Moment hierarchy for a compass–Heisenberg-type model on the dice lattice, K = (1, 1), J = 0.2

Spins 1/2 with Pauli matrices σ = (X, Y, Z) sit on the infinite dice lattice (the dual of the tiling 3.6.3.6). Its 2D cell has three sites (A, B1, B2), and B2(−1,0) is B2 shifted by (−1,0) cells. Each cell's six bonds form two symmetry classes:
class 1, K₁ = 1: x-bond A–B1; y-bond A–B2 (making three-site paths)
class 2, K₂ = 1: x-bonds A–B2(−1,0), A–B2(0,−1); y-bonds A–B1(1,0), A–B1(0,1) (making one-dimensional strands)
H = Σ K σᵞᵢσᵞⱼ + J Σ σᵢ·σⱼ counts each bond once, with J = 0.2. Here γ is the bond's own axis. Bound the ground-state energy per site, e.

Bounds and proved ranges are rounded outwards (lower ends down, upper ends up). Gaps and percentages come from the printed numbers.

Let k₁, k₂ be the means of ⟨σᵞσᵞ⟩ over each class and c₁, c₂ those of ⟨σ·σ⟩ over each class. Then e = (2/3)k₁ + (4/3)k₂ + (2/15)c₁ + (4/15)c₂. A symmetry that permutes the bonds' axes permutes X, Y and Z with them, by a rotation that includes time reversal if the permutation is odd. One bond is diagonal in Bell states, with levels −1.6, −0.8, 1.2, 1.2. Term by term, e ≥ −2 × 1.6 = −3.2000.

Any state bounds e from above. These repeat a unit along the given cell vectors, perhaps with commuting or disjoint gates on top, so that interval arithmetic can evaluate them on the infinite lattice.
optimized unit | repeated by | e ≤
three unentangled spins | (1,0) (0,1) | −1.4391
three spins with 6 commuting gates exp(−iθSᶻSᶻ), one a bond, in local axes | (1,0) (0,1) | −1.5850
one 15-site cluster | (2,−1) (1,−3) | −1.5501
one 15-site cluster joined by three 4-site and one 3-site gate | (2,−3) (1,1) | −1.5927

The matrix ⟨P†Q⟩ over any list of operators is positive semidefinite in every state. A ground state averaged over symmetries keeps its energy, so entries can be equated under translations and 4 point operations, and many vanish or coincide by spin symmetries and time reversal. Optimizing over the remaining entries, or moments, is a semidefinite program, whose dual certificate is verified in interval arithmetic. Lists are centred on A and B1, with 1 included, and reach is the sum of an operator's sites' distances from the centre, in bonds. For example, with A, B1, B2, B2(−1,0) as sites 0 to 3, the matrix's real part includes
P \ Q | X₀ | X₁ | X₂ | iZ₀Y₂ | iZ₀Y₃
X₀ | 1 | k₁ | ⟨X₀X₂⟩ | k₁ | ⟨Y₀Y₃⟩
X₁ | k₁ | 1 | ⟨X₁X₂⟩ | 0 | 0
X₂ | ⟨X₀X₂⟩ | ⟨X₁X₂⟩ | 1 | −⟨Z₀Z₂⟩ | 0
iZ₀Y₂ | k₁ | 0 | −⟨Z₀Z₂⟩ | 1 | ⟨Y₂Y₃⟩
iZ₀Y₃ | ⟨Y₀Y₃⟩ | 0 | 0 | ⟨Y₂Y₃⟩ | 1

rung | operators added (how many at each centre) | moments | e ≥ | relative gap to −1.5927 | uncertified k₁, k₂, c₁, c₂ | seconds
1 | X, Y, Z to reach 1 (21+12); H's own bond strings to reach 1 (18+9) | 24 | −1.7454 | 9.6% | −0.60, −0.63, −1.28, −1.27 | <0.1
2 | X, Y, Z to reach 2 (39+48) | 71 | −1.7454 | 9.6% | −0.60, −0.63, −1.28, −1.27 | <0.1
3 | other Pauli strings on bonds to reach 1 (36+18) | 71 | −1.7218 | 8.1% | −0.58, −0.61, −1.32, −1.31 | <0.1
4 | products of spins two steps apart to reach 2 (189+135) | 856 | −1.6686 | 4.8% | −0.56, −0.60, −1.26, −1.24 | 0.6
5 | three-spin products to reach 2 (405+81) | 856 | −1.6580 | 4.1% | −0.55, −0.59, −1.24, −1.25 | 0.6
6 | X, Y, Z to reach 3 (93+75); H's own bond strings to reach 5 (126+117); other Pauli strings on bonds to reach 3 (108+108); three-spin products to reach 3 (729+486) | 6510 | −1.6386 | 2.9% | −0.54, −0.59, −1.24, −1.24 | 62
Three-spin products live on connected triples.

Starting from rung 5's −1.6580, each group of operators is either dropped or extended by one shell, and the extensions' gains were used to choose rung 6:
operators | e ≥ if dropped | next reach (how many) | moments | e ≥ if extended
X, Y, Z | −1.6580 | 3 (93+75) | 2650 | −1.6514
H's own bond strings | −1.6580 | 3 (54+54) | 1831 | −1.6561
other Pauli strings on bonds | −1.6580 | 3 (108+108) | 2125 | −1.6505
products of spins two steps apart | −1.6939 | not run | – | –
three-spin products | −1.6686 | 3 (729+486) | 2992 | −1.6445
Dropping products of spins two steps apart costs most, 0.0359 or 55% of that rung's gap. Of the extensions that were run, that of three-spin products gains most, 0.0135 or 21% of that rung's gap. Adding other Pauli strings on bonds gained 0.0236 at first, but none of that is lost by dropping them now.

Rung 6 raises the −3.2000 found by hand to −1.6386, with a separate certificate that isn't printed. So −1.6386 ≤ e ≤ −1.5927, which is 0.1536 to 0.1995 below the unentangled state's −1.4391. Diagonalizing 12 sites with periods (2,0) (1,−2) gives an uncertified −1.6551, which the lower bound rules out for the infinite lattice. Minimizing and maximizing a mean under rung 5 and e ≤ −1.5927 bounds it too.
symmetry-averaged mean | rung 6, uncertified | best trial state | proved range
k₁ | −0.537 | −0.534 | −0.658 to −0.370
k₂ | −0.588 | −0.567 | −0.659 to −0.494
c₁ | −1.240 | −1.182 | not run
c₂ | −1.241 | −1.210 | −1.421 to −0.946

At other values of J, rung 5 and a state with commuting gates, its repeating unit and angles chosen afresh for each row, give these bounds, beside the rung's uncertified means:
J | e ≥ | e ≤ | relative gap | k₁ | k₂ | c₁ | c₂
−0.4 | −1.2654 | −1.2066 | 4.9% | −0.53 | −0.55 | 0.25 | 0.22
−0.2 | −1.1963 | −1.1446 | 4.5% | −0.55 | −0.59 | 0.17 | 0.10
0 | −1.1890 | −1.1153 | 6.6% | −0.56 | −0.61 | −0.56 | −0.61
0.4 | −2.1636 | −2.0703 | 4.5% | −0.55 | −0.58 | −1.27 | −1.28
0.6 | −2.6770 | −2.5613 | 4.5% | −0.55 | −0.57 | −1.29 | −1.29
1 | −3.7136 | −3.5498 | 4.6% | −0.54 | −0.56 | −1.30 | −1.30